Casimir bounds for Mn₄Fe as a four-armed star

Site 1 is Fe³⁺ (s = 5/2); sites 2, 3, 4, 5 are Mn³⁺ (s = 2). H = Σ J Sᵢ·Sⱼ over 4 bonds (model values, cm⁻¹):
J = 30 on 1–2
J = 10 on 1–3, 1–4, 1–5
Bound E₀, the lowest of its 3750 energies, by splitting H into solvable pieces.

Bounds are rounded outwards (lower ones down, upper ones up). Gaps, the slack and its shares come from the printed numbers.

If H is a sum of pieces, E₀ is at least the sum of their lowest eigenvalues. S(A) sums the spins on the sites A, so S(A)² = Σ s(s+1) + 2Σ Sᵢ·Sⱼ. Two such spins of sizes a and b, coupled to c (written a ⊗ b → c), have S(A)·S(B) = [c(c+1) − a(a+1) − b(b+1)]/2. Images are under the 6 symmetries generated by (4 5) and (3 4).

Minimizing each bond, E₀ ≥ −30×2×(5/2 + 1) − 3×10×2×(5/2 + 1) = −420. That would need S₁·S(2,3,4,5) = −4×7 = −28, below its minimum −22.5.

A star is a site with some of its neighbours. A linear program shares the couplings among stars:
  10 S₁·S(2,3,4,5) ≥ −10×(5/2)×(8 + 1) = −225
  20 S₁·S₂ ≥ −20×2×(5/2 + 1) = −140
Pairs in several pieces get their full J: 20 + 10 = 30 on 1–2. So E₀ ≥ −225 − 140 = −365.

Any state's mean energy bounds E₀ from above. A collinear state with 2, 3, 4, 5 down satisfies every bond and gives −150 − 3×50 = −300. In a coupled state Sᵢ acts as gᵢS(A) (projection theorem), with g = 1 at first. Joining A to B adds the energy K times the product S(A)·S(B), where K = Σ J gᵢgⱼ over the bonds between them:
  Align S(2,3,4,5) to 8: g = 1/4.
  S₁ with S(2,3,4,5), 5/2 ⊗ 8 → 11/2: product (35.75 − 8.75 − 72)/2 = −22.5, K = 30×(1/4) + 3×10×(1/4) = 15, energy −337.5.
So E₀ ≤ −337.5, with S = 11/2.

method | certified E₀ | relative gap to −346.16
4 bonds | ≥ −420.00 | 21%
+ 11 stars | ≥ −365.00 | 5.4%
+ mixtures of S(A)², S(B)², S(A)·S(B) (<0.1 s) | ≥ −365.00 | 5.4%
SDP, ⟨O†O⟩ ≥ 0 for O linear in the spins (4 moments, <0.1 s) | ≥ −434.75 | 26%
SDP, O quadratic (20 moments, <0.1 s) | ≥ −346.50 | 0.098%
collinear | ≤ −300.00 | 13%
coupled | ≤ −337.50 | 2.5%
diagonalization (blocks ≤ 76, <0.1 s) | −346.17 to −346.16 | 0

Uncertified ⟨Sᵢ·Sⱼ⟩, averaged over images, in the ground state (coupled state in brackets): −6.33 (−5.63) on 1–2, −5.21 (−5.63) on 1–3. The last split's slack, −346.16 + 365 = 18.84, divides among its pieces by how far their means in that state (from unrounded correlations) exceed their minima:
piece | mean | minimum | share with images
20 S₁·S₂ | −126.55 | −140 | 71%
10 S₁·S(2,3,4,5) | −219.6 | −225 | 29%

Diagonalization finds S = 11/2 for the ground state. It puts other total spins, led by 9/2, above −322.95, so at least 23.21 cm⁻¹ higher.